Casimir bounds for Fe₇ as a 7-site fragment of the face-centred cubic lattice

All 7 sites are Fe³⁺ (s = 5/2). H = Σ J Sᵢ·Sⱼ over 12 bonds (model values, cm⁻¹):
J = 20 on 1–3, 1–4, 2–5, 2–6, 3–4, 3–5, 3–7, 4–6, 4–7, 5–6, 5–7, 6–7
Bound E₀, the lowest of its 279,936 energies, by splitting H into solvable pieces.

Bounds are rounded outwards (lower ones down, upper ones up). Gaps, the slack and its shares come from the printed numbers.

If H is a sum of pieces, E₀ is at least the sum of their lowest eigenvalues. S(A) sums the spins on the sites A, so S(A)² = Σ s(s+1) + 2Σ Sᵢ·Sⱼ. Two such spins of sizes a and b, coupled to c (written a ⊗ b → c), have S(A)·S(B) = [c(c+1) − a(a+1) − b(b+1)]/2. Images are under the 4 symmetries generated by (3 4)(5 6) and (1 2)(3 5)(4 6).

Minimizing each bond, E₀ ≥ −12×20×(5/2)×(5/2 + 1) = −2100. That would need S₃·S(1,4,5,7) = −4×8.75 = −35, below its minimum −27.5.

A star is a site with some of its neighbours. A linear program shares the couplings among stars:
  10 S₃·S(1,4,5,7) ≥ −10×(5/2)×(10 + 1) = −275; likewise S₄·S(1,3,6,7), S₅·S(2,3,6,7) and S₆·S(2,4,5,7)
  10 S₇·S(3,4,5,6) ≥ −10×(5/2)×(10 + 1) = −275
  10 S₁·S(3,4) ≥ −10×(5/2)×(5 + 1) = −150; likewise S₂·S(5,6)
Pairs in several pieces get their full J: 2×10 = 20 on 1–3, 3–4, 3–5, 3–7 (and pairs equivalent by symmetry). So E₀ ≥ −4×275 − 275 − 2×150 = −1675. No weights do better: ⟨Sᵢ·Sⱼ⟩ = −7.5 on 1–3, 1–4, 2–5, 2–6; −6.875 on 3–4, 3–7, 4–7, 5–6, 5–7, 6–7; −6.25 on 3–5, 4–6 obeys all such inequalities at this energy. But it makes S(1,3,4)² = 26.25 + 2×(−2×7.5 − 6.875) = −17.5, below its minimum 0.75.

Adding triangles:
  10 S(1,3,4)² ≥ 10×(1/2)×(3/2) = 7.5; likewise S(2,5,6)²
  10 S(3,5,7)² ≥ 10×(1/2)×(3/2) = 7.5; likewise S(4,6,7)²
Subtract the squares' s(s+1) terms, 120×8.75 = 1050. So E₀ ≥ 2×7.5 + 2×7.5 − 1050 = −1020. Bicliques such as S(3,6)·S(4,5,7) gain nothing.

S(A)², S(B)² and S(A)·S(B) commute, so mixed pieces are solvable too, bonded or not:
  −4.4 S(1,3,4)·S(2,5,6) + 2.4 S(1,3,4)² + 2.4 S(2,5,6)² is least at 1/2 ⊗ 1/2 → 1: −4.4×0.25 + 2.4×0.75 + 2.4×0.75 = 2.5
  −0.4 S₁·S(2,5,6,7) + 0.2 S(2,5,6,7)² is least at 5/2 ⊗ 2 → 9/2: −0.4×5 + 0.2×6 = −0.8 [2 images]
  10 S₃·S(1,4,5,7) + 2.4 S(1,4,5,7)² is least at 5/2 ⊗ 5 → 5/2: 10×(−15) + 2.4×30 = −78 [4 images]
  −5.2 S(3,5)·S(4,6) + 2.2 S(3,5)² + 2.2 S(4,6)² is least at 0 ⊗ 0 → 0: −5.2×0 + 2.2×0 + 2.2×0 = 0
  −9.6 S₇·S(1,2) + 2.6 S(1,2)² is least at 5/2 ⊗ 4 → 13/2: −9.6×10 + 2.6×20 = −44
Pairs in several pieces get their full J: 5.2 − 2×0.4 − 4.4 = 0 on 1–2; 10 + 2×4.8 + 0.4 = 20 on 1–3, 3–7; 4.8 − 0.4 − 4.4 = 0 on 1–5; 2×4.8 + 0.4 − 0.4 − 9.6 = 0 on 1–7; 2×10 + 4.8 + 0.4 − 5.2 = 20 on 3–4; 2×10 + 4.4 − 4.4 = 20 on 3–5; 2×4.8 − 4.4 − 5.2 = 0 on 3–6 (and pairs equivalent by symmetry). Subtract the squares' s(s+1) terms, 68.4×8.75 = 598.5. So E₀ ≥ 2.5 − 2×0.8 − 4×78 − 44 − 598.5 = −953.6.

Any state's mean energy bounds E₀ from above. A collinear state with 2, 3, 4 down frustrates 3–4, 5–6, 5–7, 6–7 and gives −8×125 + 4×125 = −500. In a coupled state Sᵢ acts as gᵢS(A) (projection theorem), with g = 1 at first. Joining A to B adds the energy K times the product S(A)·S(B), where K = Σ J gᵢgⱼ over the bonds between them:
  Align S(1,2,7) to 15/2: g = 1/3.
  Align S(3,6) to 5: g = 1/2.
  Align S(4,5) to 5: g = 1/2.
  S(3,6) with S(4,5), 5 ⊗ 5 → 5: product (30 − 30 − 30)/2 = −15, K = 4×20×(1/2)×(1/2) = 20, energy −300; g scales by 1/2 and 1/2.
  S(1,2,7) with S(3,4,5,6), 15/2 ⊗ 5 → 5/2: product (8.75 − 63.75 − 30)/2 = −42.5, K = 8×20×(1/4)×(1/3) = 40/3, energy −1700/3.
So E₀ ≤ −300 − 1700/3 = −2600/3, with S = 5/2.

method | certified E₀ | relative gap to −896.03
12 bonds | ≥ −2100.00 | 134%
+ 57 stars | ≥ −1675.00 | 87%
+ 6 triangles | ≥ −1020.00 | 14%
+ 9 bicliques | ≥ −1020.00 | 14%
9 pieces as above | ≥ −953.60 | 6.4%
best mixed pieces found (<0.1 s) | ≥ −952.35 | 6.3%
SDP, ⟨O†O⟩ ≥ 0 for O linear in the spins (8 moments, <0.1 s) | ≥ −1050.01 | 17%
SDP, O quadratic (79 moments, <0.1 s) | ≥ −917.60 | 2.4%
collinear | ≤ −500.00 | 44%
coupled | ≤ −866.66 | 3.3%
matrix-product state (80 multiplets kept, S = 3/2, 1 s) | ≤ −896.03 | 0

Uncertified ⟨Sᵢ·Sⱼ⟩, averaged over images, in the matrix-product state (coupled state in brackets): −4.76 (−3.54) on 1–3, −2.01 (−3.75) on 3–4, −3.13 (−3.75) on 3–5, −3.87 (−3.54) on 3–7. The last split's slack, −896.03 + 953.6 = 57.57, divides among its pieces by how far their means in that state (from unrounded correlations) exceed their minima:
piece | mean | minimum | share with images
10 S₃·S(1,4,5,7) + 2.4 S(1,4,5,7)² | −73.4 | −78 | 32%
−5.2 S(3,5)·S(4,6) + 2.2 S(3,5)² + 2.2 S(4,6)² | 17.9 | 0 | 31%
−4.4 S(1,3,4)·S(2,5,6) + 2.4 S(1,3,4)² + 2.4 S(2,5,6)² | 19.1 | 2.5 | 29%
−9.6 S₇·S(1,2) + 2.6 S(1,2)² | −40.1 | −44 | 7%
−0.4 S₁·S(2,5,6,7) + 0.2 S(2,5,6,7)² | −0.41 | −0.8 | 1%